A waveguide of width 3 with two bulges

x | 0 | 2 | 3 | 9 | 11 | 15 | 18 | 24
ceiling | 3 | 6 | 4 | 4 | 2 | 5 | 2 | 3
floor | 0 | 0 | 0 | 0 | 0 | 0 | 0 | 0

Two hard walls run straight between these heights, and level beyond them. Bound the eigenvalues λₙ of −∇² below the continuum.

Bounds are rounded outwards (lower ones down, upper ones up), and all levels with the potential V are rounded down. Gaps and percentages come from the printed numbers.

The continuum's edge is π²/9 = 1.096623. A cross-section of width w costs at least V = π²/w², so the lowest level of −f″ + Vf is a lower bound. Trial states f(x) times the local transverse ground state instead see W = V + (π²(a² + ab + b²)/3 + (a − b)²/4)/w², where a and b are the floor's and ceiling's slopes. So every level of −f″ + Wf is an upper bound (Born–Huang).

x | w | a, b | Ww²
0 to 2 | 3 to 6 | 0, 3/2 | 7π²/4 + 9/16 = 17.83
2 to 3 | 6 to 4 | 0, −2 | 7π²/3 + 1 = 24.03
3 to 9 | 4 | 0, 0 | π² = 9.870
9 to 11 | 4 to 2 | 0, −1 | 4π²/3 + 1/4 = 13.41
11 to 15 | 2 to 5 | 0, 3/4 | 19π²/16 + 9/64 = 11.86
15 to 18 | 5 to 2 | 0, −1 | 4π²/3 + 1/4 = 13.41
18 to 24 | 2 to 3 | 0, 1/6 | 109π²/108 + 1/144 = 9.968

At the energy edge − κ², the solution that decays on the left starts with f′/f = κ. By Sturm, a level lies lower exactly if f has a node or ends with f′/f < −κ. In unit steps, integrate with each step's least V at κ = 0.74, and with its largest W at κ = 0.57. The integration carries unrounded values.

to x | w there | least V | f′/f | largest W | f′/f
1 | 9/2 | 0.487 | 0.386 | 1.982 | 1.025
2 | 6 | 0.274 | 0.058 | 0.881 | 0.568
3 | 4 | 0.274 | −0.231 | 1.502 | 0.794
4 | 4 | 0.617 | −0.212 | 0.617 | 0.343
5 | 4 | 0.617 | −0.184 | 0.617 | 0.132
6 | 4 | 0.617 | −0.143 | 0.617 | −0.028
7 | 4 | 0.617 | −0.089 | 0.617 | −0.197
8 | 4 | 0.617 | −0.025 | 0.617 | −0.454
9 | 4 | 0.617 | 0.042 | 0.617 | −1.186
10 | 3 | 0.617 | 0.104 | 1.490 | −17.3
11 | 2 | 1.097 | 0.523 | 3.352 | node
12 | 11/4 | 1.305 | 0.797 | 2.965 | –
13 | 7/2 | 0.806 | 0.596 | 1.568 | –
14 | 17/4 | 0.546 | 0.372 | 0.968 | –
15 | 5 | 0.395 | 0.150 | 0.657 | –
16 | 4 | 0.395 | −0.011 | 0.838 | –
17 | 3 | 0.617 | 0.056 | 1.490 | –
18 | 2 | 1.097 | 0.498 | 3.352 | –
19 | 13/6 | 2.102 | 1.161 | 2.492 | –
20 | 7/3 | 1.813 | 1.128 | 2.123 | –
21 | 5/2 | 1.579 | 1.029 | 1.831 | –
22 | 8/3 | 1.388 | 0.933 | 1.595 | –
23 | 17/6 | 1.229 | 0.845 | 1.402 | –
24 | 3 | 1.097 | 0.763 | 1.242 | –

The first ends above −0.74 with no node, so no level is below 0.5490. The second has a node, so λ₁ ≤ 0.7718. These and finer steps give these levels, where with V only the first is a bound:

step | levels with V | with W
1 | 0.5567, 0.6753, 0.7768, 1.0574 | 0.7650
1/4 | 0.6041, 0.7559, 0.8114 | 0.7433, 0.9909, 1.0521
1/32 | 0.6199, 0.7841, 0.8244 | 0.7354, 0.9527, 1.0184

Cutting off a lead 1.5 widths down with a Robin wall of coefficient κ leaves a tail that costs at least its threshold minus κ². So λₙ is at least the smaller of that and the cut region's n-th level, which finite elements bound by Lehmann–Goerisch. The same functions, with tails that decay at the rate κ, give upper bounds. Binding is the edge minus the upper bound.

n | κ | lower | upper | binding/edge | gap/binding
1 | 0.6488 | 0.675503 | 0.675507 | 38.4% | 0.00095%
2 | 0.4602 | 0.884700 | 0.884704 | 19.3% | 0.0019%
3 | 0.4511 | 0.893016 | 0.893019 | 18.6% | 0.0015%

Neumann cuts at x = 0 and 24 leave level 4 at or above 1.219, so exactly three levels lie below the edge. Of the binding energies of the first three, in steps of 1/32, V gives 113%, 147% and 134%, and W gives 86%, 68% and 38%.